Ising model on the honeycomb lattice, with J₁, J₂, J₄ and J₅

The infinite honeycomb lattice consists of the integer points (x, y) with x − y not divisible by 3, with metric R² = x² + xy + y². Each site has a spin σ = ±1, and H = Σ J σᵢσⱼ, counting each pair once, with couplings labelled by symmetry class.

class | R² | example | pairs per site
1 | 1 | (1,0) to (0,1) | 3/2
2 | 3 | (2,0) to (0,1) | 3
4 | 7 | (−2,0) to (0,1) | 3
5 | 9 | (−2,0) to (1,0) | 3

Bound the ground-state energy per site, E₀, for (J₁, J₂, J₄, J₅) = (5, 2, −2, −1), (8, 1, 9, 9), (−5, 1, 2, 1), (5, 1, −1, 1), (−10, 4, 3, 1), (−12, 2, 2, −1), (6, 4, −2, 1) and (6, 2, −1, 1).

With spatial averages C = ⟨σᵢσⱼ⟩, the energy per site is E = (3/2)J₁C₁ + 3J₂C₂ + 3J₄C₄ + 3J₅C₅. An inequality that holds in every state of a small cluster can be averaged over all the cluster's symmetry images. That makes it a linear constraint on these moments in any configuration, periodic or not. Below, a, b, c, … are the values on a cluster's sites, in order, and brackets give the classes of their pairs. Each step adds a constraint that the last optimum violates, and minimizes E again. The steps were picked from a wider search, with the final certificate known.

For (5, 2, −2, −1), E = (15/2)C₁ + 6C₂ − 6C₄ − 3C₅. Term by term, E ≥ −45/2 at the moments (C₁, C₂, C₄, C₅) = (−1, −1, 1, 1).
On the triangle a (1,0), b (2,0), c (0,1) [ab, ac in class 1; bc in 2], ⟨(a+b+c)²⟩ = 3 + 4C₁ + 2C₂ ≥ 1, as the sum is odd, so L₁ = 1 + 2C₁ + C₂ ≥ 0. It was −2 at the last optimum; now linear programming gives E ≥ −15 at (0, −1, 1, 1).
On the triangle a (1,0), b (3,1), c (0,2) [ac in 2; ab, bc in 4], (a−b+c)² ≥ 1 gives L₂ = 1 + C₂ − 2C₄ ≥ 0. It was −2; now E ≥ −21/2 at (−1, 1, 1, 1).
On (−2,0), (1,0), (0,1) [bc in 1; ac in 4; ab in 5], (b+c−a)² ≥ 1 gives L₃ = 1 + C₁ − C₄ − C₅ ≥ 0. It was −2; now E ≥ −9 at (0, −1, 0, 1).
On (2,0), (0,1), (1,2) [all pairs in class 2], (a+b+c)² ≥ 1 gives L₄ = 1 + 3C₂ ≥ 0. It was −2; now E ≥ −15/2 at (−1/3, −1/3, 1/3, 1/3).
The certificate is E + 15/2 = (9/4)L₁ + (3/2)L₂ + 3L₃ + (3/4)L₄, in which no term is negative. From above, a search of periodic cells suggests σ = −1 only where 4x − y ≡ 1, 2, 4, 11 mod 12 (8-site cell). Per cell 8 of 12, 16 of 24, 8 of 24 and 8 of 24 pairs are antiparallel, which matches the optimum, so E₀ = −15/2.
Relative to the ordering energy (a uniformly random configuration’s energy minus this one’s), 15/2, the gap went 200%, 100%, 40%, 20%, 0, and dropping one constraint reopens it to 40% (L₁), 27% (L₂), 40% (L₃) or 20% (L₄). For general couplings the multipliers are (3J₁ + 6J₅)/4 on L₁, (3J₅ − 3J₄)/2 on L₂, −3J₅ on L₃ and (4J₂ + 2J₄ − J₁ − 4J₅)/4 on L₄. Varying J₂ alone, the proof holds for J₂ ≥ 5/4.

For (8, 1, 9, 9), E = 12C₁ + 3C₂ + 27C₄ + 27C₅. With L₁ to L₄, E ≥ −63 at (−1, 1, −1, −1).
On the sites of L₃, (a+b+c)² ≥ 1 gives L₅ = 1 + C₁ + C₄ + C₅ ≥ 0. It was −2; now E ≥ −43 at (1, −1/3, −1, −1).
On (0,1), (3,1), (0,4) [all pairs in class 5], (a+b+c)² ≥ 1 gives L₆ = 1 + 3C₅ ≥ 0. It was −2; now E ≥ −33 at (1/3, −1/3, −1, −1/3).
On the sites of L₂, (a+b+c)² ≥ 1 gives L₇ = 1 + C₂ + 2C₄ ≥ 0. It was −4/3; now E ≥ −29 at (1/3, 1, −1, −1/3).
On (−1,0), (2,0), (0,1) [ac, bc in 2; ab in 5], (a+b−c)² ≥ 1 gives L₈ = 1 − 2C₂ + C₅ ≥ 0. It was −4/3; now E ≥ −26 at (0, 1/3, −2/3, −1/3).
On a (0,−1), b (−1,0), c (1,0), d (2,0), e (0,2) [ab, cd in 1; ac, ce in 2; bc, de in a further class 3, with R² = 4; ad, be in 4; ae, bd in 5], ⟨(a+b−c+d+e)²⟩ = 5 − 4C₂ + 4C₄ + 4C₅ ≥ 1, so L₉ = 1 − C₂ + C₄ + C₅ ≥ 0. It was −1/3; now E ≥ −25 at (−1/9, 1/9, −5/9, −1/3).
The certificate is E + 25 = 12L₅ + 4L₆ + 6L₇ + 3L₉. Take σ = −1 only at (0,−1), (1,−1), (−1,0), (1,0), (5,0), (−1,1), (0,1), (1,2), (0,4), with periods (3,3), (−3,6) (18-site 3×3 cell). Per cell 15 of 27, 24 of 54, 42 of 54 and 36 of 54 pairs are antiparallel, which matches the optimum, so E₀ = −25.
Relative to the ordering energy, 25, the gap went 152%, 72%, 32%, 16%, 4.0%, 0, and dropping one constraint reopens it to 21% (L₅), 32% (L₆), 32% (L₇) or 4.0% (L₉). The simpler choice of σ = −1 only where x + y ≡ 0 mod 2 (4-site cell) has moments (−1/3, −1/3, −1/3, −1/3), so the certificate's nonzero term is L₉ = 2/3, and it lies 3·(2/3) = 2 above the lower bound.

For (−5, 1, 2, 1), E = −(15/2)C₁ + 3C₂ + 6C₄ + 3C₅. With L₁ to L₉, E ≥ −23/2 at (1, −1/3, −1/3, −1/3).
On the sites of L₁, (b+c−a)² ≥ 1 gives L₁₀ = 1 − 2C₁ + C₂ ≥ 0. It was −4/3; now E ≥ −49/6 at (5/9, 1/9, −5/9, −1/3).
On (0,−1), (1,0), (2,0) [bc in 1; ab in 2; ac in 4], (a−b+c)² ≥ 1 gives L₁₁ = 1 − C₁ − C₂ + C₄ ≥ 0. It was −2/9; now E ≥ −31/4 at (1/2, 0, −1/2, −1/3).
On a (1,−1), b (−1,0), c (1,0), d (2,0), e (0,2) [ac, cd in 1; ab, ad, ce in 2; bc, de in 3; ae, be in 4; bd in 5], ⟨(a+b−c+d+e)²⟩ = 5 − 4C₁ + 2C₂ + 4C₄ + 2C₅ ≥ 1, so L₁₂ = 2 − 2C₁ + C₂ + 2C₄ + C₅ ≥ 0. It was −1/3; now E ≥ −41/6 at (5/9, 1/9, −1/3, −1/3).
The certificate is E + 41/6 = (1/12)L₆ + (3/4)L₁₀ + (1/2)L₁₁ + (11/4)L₁₂. Take σ = −1 only where x + y ≡ 0, 1, 2 mod 6 (12-site cell). Per cell 4 of 18, 16 of 36, 24 of 36 and 24 of 36 pairs are antiparallel, which matches the optimum, so E₀ = −41/6.
Relative to the ordering energy, 41/6, the gap went 68%, 20%, 13%, 0, and dropping one constraint reopens it to 0.98% (L₆), 9.8% (L₁₀), 9.8% (L₁₁) or 13% (L₁₂). As C₂ = 1/9 − (1/9)L₆ − (2/3)L₁₁ + (1/3)L₁₂, any configuration within ε of E₀ has 1/9 − (4/3)ε ≤ C₂ ≤ 1/9 + (4/33)ε.

For (5, 1, −1, 1), E = (15/2)C₁ + 3C₂ − 3C₄ + 3C₅. With L₁ to L₁₂, E ≥ −7 at (−2/3, 1/3, 2/3, −1/3).
On the sites of L₁₁, (b+c−a)² ≥ 1 gives L₁₃ = 1 + C₁ − C₂ − C₄ ≥ 0. It was −2/3; now E ≥ −25/4 at (−1/2, 0, 1/2, −1/3).
On the sites of L₁₂, ⟨(a+b+c+d−e)²⟩ = 5 + 4C₁ + 2C₂ − 4C₄ + 2C₅ ≥ 1, so L₁₄ = 2 + 2C₁ + C₂ − 2C₄ + C₅ ≥ 0. It was −1/3; now E ≥ −35/6 at (−5/9, 1/9, 1/3, −1/3).
The certificate is E + 35/6 = (9/4)L₁ + (7/12)L₆ + (1/2)L₁₃ + (5/4)L₁₄. Take σ = −1 only at (0,−1), (2,0), (−1,1), (0,1), (1,2), (1,3), with periods (3,−3), (3,3) (12-site cell). Per cell 14 of 18, 16 of 36, 12 of 36 and 24 of 36 pairs are antiparallel, which matches the optimum, so E₀ = −35/6.
Relative to the ordering energy, 35/6, the gap went 20%, 7.1%, 0, and dropping one constraint reopens it to 34% (L₁), 8.0% (L₆), 2.9% (L₁₃) or 7.1% (L₁₄). For general couplings the multipliers are (3J₁ + 6J₄)/4 on L₁, (J₁ − 4J₂ + 6J₄ + 12J₅)/12 on L₆, (J₁ − 4J₂)/2 on L₁₃ and (4J₂ − J₁ − 6J₄)/4 on L₁₄. Varying J₄ alone, the proof holds for −13/6 ≤ J₄ ≤ −1/6. Above −1/6 the structure is beaten by σ = −1 only where x − y ≡ 1, 4, 8, 11 mod 12 (8-site cell), with moments (−2/3, 1/3, 0, −1/3).

For (−10, 4, 3, 1), E = −15C₁ + 12C₂ + 9C₄ + 3C₅. With L₁ to L₁₄, E ≥ −13 at (1/3, −1/3, −1/3, −1/3).
On a (1,−1), b (−1,0), c (1,0), d (2,0), e (0,1), f (0,2) [ac, cd, ce, ef in 1; ab, ad, ae, be, cf, de in 2; bc, df in 3; af, bf in 4; bd in 5], ⟨(2a+b−c+d+e+f)²⟩ = 9 − 6C₁ + 14C₂ + 6C₄ + 2C₅ ≥ 1, so L₁₅ = 4 − 3C₁ + 7C₂ + 3C₄ + C₅ ≥ 0. It was −2/3; now E ≥ −63/5 at (2/5, −1/5, −2/5, −1/5).
On a (1,−1), b (−1,0), c (1,0), d (2,0), e (−1,1), f (0,1), g (0,2), add these lines, whose means follow the arrows:
  −(ef + fg) − 2(ac + cd + cf) → −8C₁
  3ad + 2(ab + bf) + af + df + eg → 10C₂
  ag + de → 2C₄
  2bd → 2C₅
  ae + dg − 2bc → 0, in class 3
Over 2⁷ states the least sum is −6, so L₁₆ = 3 − 4C₁ + 5C₂ + C₄ + C₅ ≥ 0. It was −1/5; now E ≥ −87/7 at (3/7, −1/7, −3/7, −1/7).
The certificate is E + 87/7 = (27/14)L₇ + (51/14)L₁₀ + (15/7)L₁₂ + (6/7)L₁₆. Take σ = −1 only where 4x − y ≡ 1, 2, 5, 7, 10, 11 mod 21 (14-site √7×√7 cell). Per cell 6 of 21, 24 of 42, 30 of 42 and 24 of 42 pairs are antiparallel, which matches the optimum, so E₀ = −87/7.
Relative to the ordering energy, 87/7, the gap went 4.6%, 1.4%, 0, and dropping one constraint reopens it to 6.9% (L₇), 7.8% (L₁₀), 4.6% (L₁₂) or 1.4% (L₁₆). The simpler choice of σ = −1 only where 4x − y ≡ 1, 2, 5, 7, 10, 11 mod 18 (12-site cell) has moments (1/3, −1/9, −4/9, −1/3), so the certificate's nonzero terms are L₁₀ = 2/9 and L₁₆ = 1/3, and it lies (51/14)·(2/9) + (6/7)·(1/3) = 23/21 above the lower bound.

For (−12, 2, 2, −1), E = −18C₁ + 6C₂ + 6C₄ − 3C₅. With L₁ to L₁₆, E ≥ −15 at (1/2, 0, −1/2, 1).
On the sites of L₃, (a−b+c)² ≥ 1 gives L₁₇ = 1 − C₁ + C₄ − C₅ ≥ 0. It was −1; now E ≥ −12 at (1/2, 0, −1/2, 0).
On a (1,0), b (2,0), c (0,1), d (2,1), e (3,1), f (0,2), g (1,3) [ab, ac, bd, cf, de in 1; ad, af, bc, be, df, dg, fg in 2; bf, cd, eg in 3; ae, bg, cg, ef in 4; ag, ce in 5], ⟨(b+2c+d+g−2a−e−f)²⟩ = 13 − 16C₁ + 12C₄ − 8C₅ ≥ 1, so L₁₈ = 3 − 4C₁ + 3C₄ − 2C₅ ≥ 0. It was −1/2; now E ≥ −123/11 at (5/11, −1/11, −5/11, −1/11).
On a (1,0), b (2,0), c (−1,1), d (0,1), e (2,1), f (0,2), g (1,2), add:
  −(ab + fg) − 2cd − 4(be + eg) → −12C₁
  4bg + ae + ef − (ac + cf) − 2(bd + dg) → 0, in class 2
  4(bc + cg) → 8C₄
  −4ce → −4C₅
  2de − (ag + bf) → 0, in class 3
Over 2⁷ states the least sum is −8, so L₁₉ = 2 − 3C₁ + 2C₄ − C₅ ≥ 0. It was −2/11; now E ≥ −11 at (1/3, −1/3, −1/3, 1/3).
The certificate is E + 11 = (1/2)L₇ + (11/2)L₁₀ + L₁₇ + 2L₁₉. Take σ = −1 only where y ≡ 0, 1 mod 4 (8-site cell). Per cell 4 of 12, 16 of 24, 16 of 24 and 8 of 24 pairs are antiparallel, which matches the optimum, so E₀ = −11.
Relative to the ordering energy, 11, the gap went 36%, 9.1%, 1.7%, 0, and dropping one constraint reopens it to 32% (L₁₀) or 1.7% (L₁₉). Dropping just L₇ or L₁₇ costs nothing. As C₅ = 1/3 + (1/6)L₇ − (1/6)L₁₀ − (5/3)L₁₇ + (2/3)L₁₉, any configuration within ε of E₀ has 1/3 − (5/3)ε ≤ C₅ ≤ 1/3 + (1/3)ε.

For (6, 4, −2, 1), E = 9C₁ + 12C₂ − 6C₄ + 3C₅. With L₁ to L₁₉, E ≥ −10 at (−1/3, −1/3, 1/3, −1/3).
On the sites of L₁₅, ⟨(2a+b+c+d+e−f)²⟩ = 9 + 6C₁ + 14C₂ − 6C₄ + 2C₅ ≥ 1, so L₂₀ = 4 + 3C₁ + 7C₂ − 3C₄ + C₅ ≥ 0. It was −2/3; now E ≥ −100/11 at (−13/33, −7/33, 1/3, −1/3).
On a (0,−1), b (1,−1), c (3,−1), d (1,0), e (2,0), f (−1,1), g (2,1), k (0,2), add:
  4(ce + eg) + 3de + ab → 12C₁
  5cg + 4gk + 3(cd + dg + dk) + fk − be → 18C₂
  −(ae + bk) − 2bg → −4C₄
  4ck + fg − ac → 4C₅
  3ek − bf − 2bc → 0, in class 3
  cf − ag → 0, in a further class 6, with R² = 12
Over 2⁸ states the least sum is −10, so L₂₁ = 5 + 6C₁ + 9C₂ − 2C₄ + 2C₅ ≥ 0. It was −20/33; now E ≥ −60/7 at (−3/7, −1/7, 3/7, −1/7).
The certificate is E + 60/7 = (3/7)L₁ + (15/14)L₂ + (6/7)L₁₄ + (15/14)L₂₁. Take σ = −1 only where 4x − y ≡ 1, 2, 8, 10, 13, 16, 20 mod 21 (14-site √7×√7 cell). Per cell 15 of 21, 24 of 42, 12 of 42 and 24 of 42 pairs are antiparallel, which matches the optimum, so E₀ = −60/7.
Relative to the ordering energy, 60/7, the gap went 17%, 6.1%, 0, and dropping one constraint reopens it to 0.80% (L₁), 2.9% (L₂), 2.7% (L₁₄) or 6.1% (L₂₁). As C₅ = −1/7 − (8/7)L₁ − (6/7)L₂ + (5/7)L₁₄ + (1/7)L₂₁, any configuration within ε of E₀ has −1/7 − (8/3)ε ≤ C₅ ≤ −1/7 + (5/6)ε.

For (6, 2, −1, 1), E = 9C₁ + 6C₂ − 3C₄ + 3C₅. With L₁ to L₂₁, E ≥ −20/3 at (−4/9, −1/9, 1/3, −1/3).
On a (0,−1), b (1,−1), c (−1,0), d (1,0), e (2,0), f (−1,1), g (0,1), k (−2,2), l (0,2), add:
  6gl + 4(ab + ac + bd + cf + de + dg + fg + fk) → 38C₁
  8bc + 5(be + ck) + 4(ad + af) + 3df + dl + fl − (bg + cg + eg + gk) → 27C₂
  −(dk + ef) − 5(bl + cl) → −12C₄
  4(al + bk + ce) → 12C₅
  4ag + 3(bf + cd) − 5(el + kl) → 0, in class 3
Over 2⁹ states the least sum is −27, so L₂₂ = 27 + 38C₁ + 27C₂ − 12C₄ + 12C₅ ≥ 0. It was −8/9; now E ≥ −13/2 at (−1/2, 0, 1/3, −1/3).
The certificate is E + 13/2 = (9/16)L₁ + (1/8)L₆ + (3/8)L₁₄ + (3/16)L₂₂. Take σ = −1 only where 4x − y ≡ 1, 2, 4, 8, 10, 11, 17, 19 mod 24 (16-site cell). Per cell 18 of 24, 24 of 48, 16 of 48 and 32 of 48 pairs are antiparallel, which matches the optimum, so E₀ = −13/2.
Relative to the ordering energy, 13/2, the gap went 2.6%, 0, and dropping one constraint reopens it to 0.59% (L₁), 1.5% (L₆), 0.59% (L₁₄) or 2.6% (L₂₂). The simpler choice of σ = −1 only where 4x − y ≡ 1, 2, 8, 10, 13, 16, 20 mod 21 (14-site √7×√7 cell) has moments (−3/7, −1/7, 3/7, −1/7), so the certificate's nonzero term is L₆ = 4/7, and it lies (1/8)·(4/7) = 1/14 above the lower bound.

The searches whose results were kept took 1 s.